A donor with mass ratio 0.25 in a magnetic field of 1.5, m = −1, odd in z: from a local energy fitted at a few configurations to a proof

An electron moves at distance r from a charge 1 fixed at the origin, and at distance ρ from the z axis. Its mass is 0.25 along z and 1 across, so throughout, the z terms of ∇² and of products of gradients are divided by 0.25. A magnetic field of strength 1.5 is parallel to z. In the symmetric gauge, and with spin left out, it adds 1.5²/8 times the squared distance from the axis, and 1.5/2 times the angular momentum about it. E is the lowest level with angular momentum −1 about the z axis that is odd in z. In the crystal's effective atomic units
  H = −∇²/2 + V, with V = −1/r − 3/4 + 9ρ²/32.
A large variational calculation gives E ≈ 0.653569 (computed), and the continuum for this symmetry starts at 0.75. The task is to prove a lower bound without a basis set.

The configurations are 0 ≤ ρ ≤ r. The lowest state is unique and has no nodes beyond those that its symmetry forces, so it is χ times a function of r and ρ, where χ = (x − iy)z. As ∇²χ = 0, ∇²(χf) = χΔf, where Δf = ∇²f + 2∇χ·∇f/χ. Then
  |∇r|² = 4 − 3ρ²/r², |∇ρ|² = 1, ∇r·∇ρ = ρ/r, Δr = 12/r + 3ρ²/r³, Δρ = 3/ρ.

The local energy of φ = χ exp(−S) is
  W = Hφ/φ = V + ΔS/2 − |∇S|²/2.
For any state ψ of this form, integration by parts gives ⟨ψ|H − W|ψ⟩ = ∫|∇ψ − ψ∇φ/φ|²/2 ≥ 0, so E ≥ inf W (Barta's inequality). Here S must be finite inside the region. It may have cusps, but no kink across a surface, which would add a delta function to W. It is easy to choose the coefficients that maximize the lowest W on a sample of configurations, but that proves nothing, since the optimum tends to push W down wherever it is not sampled. So minimize W numerically to find a counterexample, a simple configuration where W is lower, add it to the sample, and optimize again. The coefficients are rounded one at a time, optimizing the rest again. Rounding can lower W a little. The final bound is a round number just below inf W, and its gap to E comes from the printed numbers. Where W can diverge, the constraint is that its leading coefficient is not negative. Limits are for ε → 0⁺.

Take S = αr + β ln(10 + ρ²) + γρ²/(10 + ρ²) + δρ²/(3 + ρ²), for which
  ∂S/∂r = α,
  ∂S/∂ρ = 2(β + γ)ρ/(10 + ρ²) − 2γρ³/(10 + ρ²)² + 2δρ/(3 + ρ²) − 2δρ³/(3 + ρ²)²,
  ΔS = 12α/r + 3αρ²/r³ + 8(β + γ)/(10 + ρ²) − 4(β + 4γ)ρ²/(10 + ρ²)² + 8γρ⁴/(10 + ρ²)³ + 8δ/(3 + ρ²) − 16δρ²/(3 + ρ²)² + 8δρ⁴/(3 + ρ²)³.
The last three terms of S were picked by scanning about 40 simple ones, with constants sized from the variational wave function. That scan already optimized S over all configurations, and proved E ≥ 0.624 with
  S = 0.19r + 10.23 ln(10 + ρ²) − 8ρ²/(10 + ρ²) + 0.5ρ²/(3 + ρ²).
Here the coefficients are found again from a sample, and the known optimum's gap to E sets how finely to round, and when to stop.

Begin with a sample of typical configurations, drawn at random from the variational wave function and moved to the nearest points of a coarse grid:
  r = 10, ρ = 4 (at 24° to the axis): W ≈ 3.65 + 0.624α + 0.10651β + 0.022758γ + 0.0052486δ − (1.3266α + 0.046386β + 0.017841γ + 0.010023δ)² − (0.21257β + 0.081757γ + 0.045929δ)²
  r = 4.4, ρ = 0.4 (at 5° to the axis): W ≈ −0.9323 + 1.366α + 0.3906β + 0.3814γ + 1.141δ − (1.41α + 0.002539β + 0.002499γ + 0.007749δ)² − (0.05562β + 0.05474γ + 0.1698δ)²
  r = 8, ρ = 2 (at 14° to the axis): W ≈ 0.25 + 0.76172α + 0.2449β + 0.14577γ + 0.10496δ − (1.3807α + 0.025867β + 0.018477γ + 0.022172δ)² − (0.20037β + 0.14312γ + 0.17174δ)²
  r = 3, ρ = 2 (at 42° to the axis): W ≈ 0.04167 + 2.222α + 0.2449β + 0.1458γ + 0.105δ − (1.155α + 0.08248β + 0.05891γ + 0.0707δ)² − (0.1844β + 0.1317γ + 0.1581δ)²
  r = 3, ρ = 1 (at 19° to the axis): W ≈ −0.8021 + 2.056α + 0.3471β + 0.3005γ + 0.5625δ − (1.354α + 0.02238β + 0.02035γ + 0.04616δ)² − (0.1266β + 0.1151γ + 0.2611δ)²

Round 1. The best coefficients for the sample are about δ = 1.1, γ = −14, β = 14.2 and α = 0.286, and the lowest W in it is then 0.680. That is above the computed E, so W must be lower somewhere else.
A counterexample is r = 4, ρ = 3 (at 49° to the axis), where
  W ≈ 1.5313 + 1.7109α + 0.16066β + 0.058318γ + 0.020833δ − (1.0753α + 0.11013β + 0.057963γ + 0.043593δ)² − (0.19425β + 0.10224γ + 0.076891δ)².
With these coefficients that is 0.289. Add it to the sample.

Round 2. The best coefficients for the sample are about δ = 0.96, γ = −11.4, β = 12.1 and α = 0.304, and the lowest W in it is then 0.671. That is above the computed E, so W must be lower somewhere else.
A counterexample is r = 5000, ρ = 1 (at 0° to the axis), where
  W ≈ −0.469 + 0.0012α + 0.3471β + 0.3005γ + 0.5625δ − (1.414α + 0.00001286β + 0.00001169γ + 0.00002652δ)² − (0.1286β + 0.1169γ + 0.2652δ)².
With these coefficients that is 0.432. Add it to the sample.

Round 3. The best coefficients for the sample are about δ = 1.5, γ = −12.4, β = 12.6 and α = 0.183, and the lowest W in it is then 0.631.
A counterexample is r = 3.9, ρ = 1.3 (at 19° to the axis), where
  W ≈ −0.5311 + 1.5812α + 0.31744β + 0.25039γ + 0.34897δ − (1.354α + 0.027377β + 0.023419γ + 0.043649δ)² − (0.15487β + 0.13248γ + 0.24692δ)².
With these coefficients that is 0.580. Add it to the sample.

Round 4. The best coefficients for the sample are about δ = 0.84, γ = −10, β = 11.5 and α = 0.195, and the lowest W in it is then 0.630.
A counterexample is r = 3.3, ρ = 2.6 (at 52° to the axis), where
  W ≈ 0.84822 + 2.1003α + 0.19053β + 0.084965γ + 0.038722δ − (1.0339α + 0.11822β + 0.070538γ + 0.062401δ)² − (0.18481β + 0.11027γ + 0.097549δ)².
With these coefficients that is 0.587. Add it to the sample.

Round 5. The best coefficients for the sample are about δ = 0.7, γ = −8.9, β = 10.76 and α = 0.196, and the lowest W in it is then 0.628.
A counterexample is r = 4, ρ = 2.3 (at 35° to the axis), where
  W ≈ 0.48781 + 1.624α + 0.21635β + 0.1119γ + 0.063189δ − (1.2264α + 0.070527β + 0.046126γ + 0.047073δ)² − (0.2007β + 0.13126γ + 0.13396δ)².
With these coefficients that is 0.619. Add it to the sample.

Round 6. The best coefficients for the sample are about δ = 0.54, γ = −8.2, β = 10.35 and α = 0.187, and the lowest W in it is then 0.627.
A counterexample is r = 3.3, ρ = 2.2 (at 42° to the axis), where
  W ≈ 0.3082 + 2.02α + 0.2256β + 0.1224γ + 0.07471δ − (1.155α + 0.08559β + 0.05768γ + 0.06199δ)² − (0.1914β + 0.129γ + 0.1386δ)².
With these coefficients that is 0.622. Add it to the sample.

Round 7. The best coefficients for the sample are about δ = 0.51, γ = −7.6, β = 9.91 and α = 0.195, and the lowest W in it is then 0.626.
A counterexample is r = 4, ρ = 2 (at 30° to the axis), where
  W ≈ 0.125 + 1.5938α + 0.2449β + 0.14577γ + 0.10496δ − (1.2748α + 0.056033β + 0.040024γ + 0.048028δ)² − (0.1941β + 0.13865γ + 0.16638δ)².
With these coefficients that is 0.622. Add it to the sample.

Round 8. The best coefficients for the sample are about δ = 0.44, γ = −7.5, β = 9.89 and α = 0.187, and the lowest W in it is then 0.626.
No configuration is much lower now. With S = 0.187r + 9.89 ln(10 + ρ²) − 7.5ρ²/(10 + ρ²) + 0.44ρ²/(3 + ρ²), the inequality W ≥ 0.623, with its denominators cleared, was verified rigorously for all configurations by Bernstein subdivision. That proves E ≥ 0.623, which leaves a gap of 0.031 to the computed E. This bound is worse than the 0.624 that the scan had already proved. Without rounding, the lowest W in the sample could reach 0.626 (computed). So no coefficients can give more than about that, and the rest of the gap needs more terms.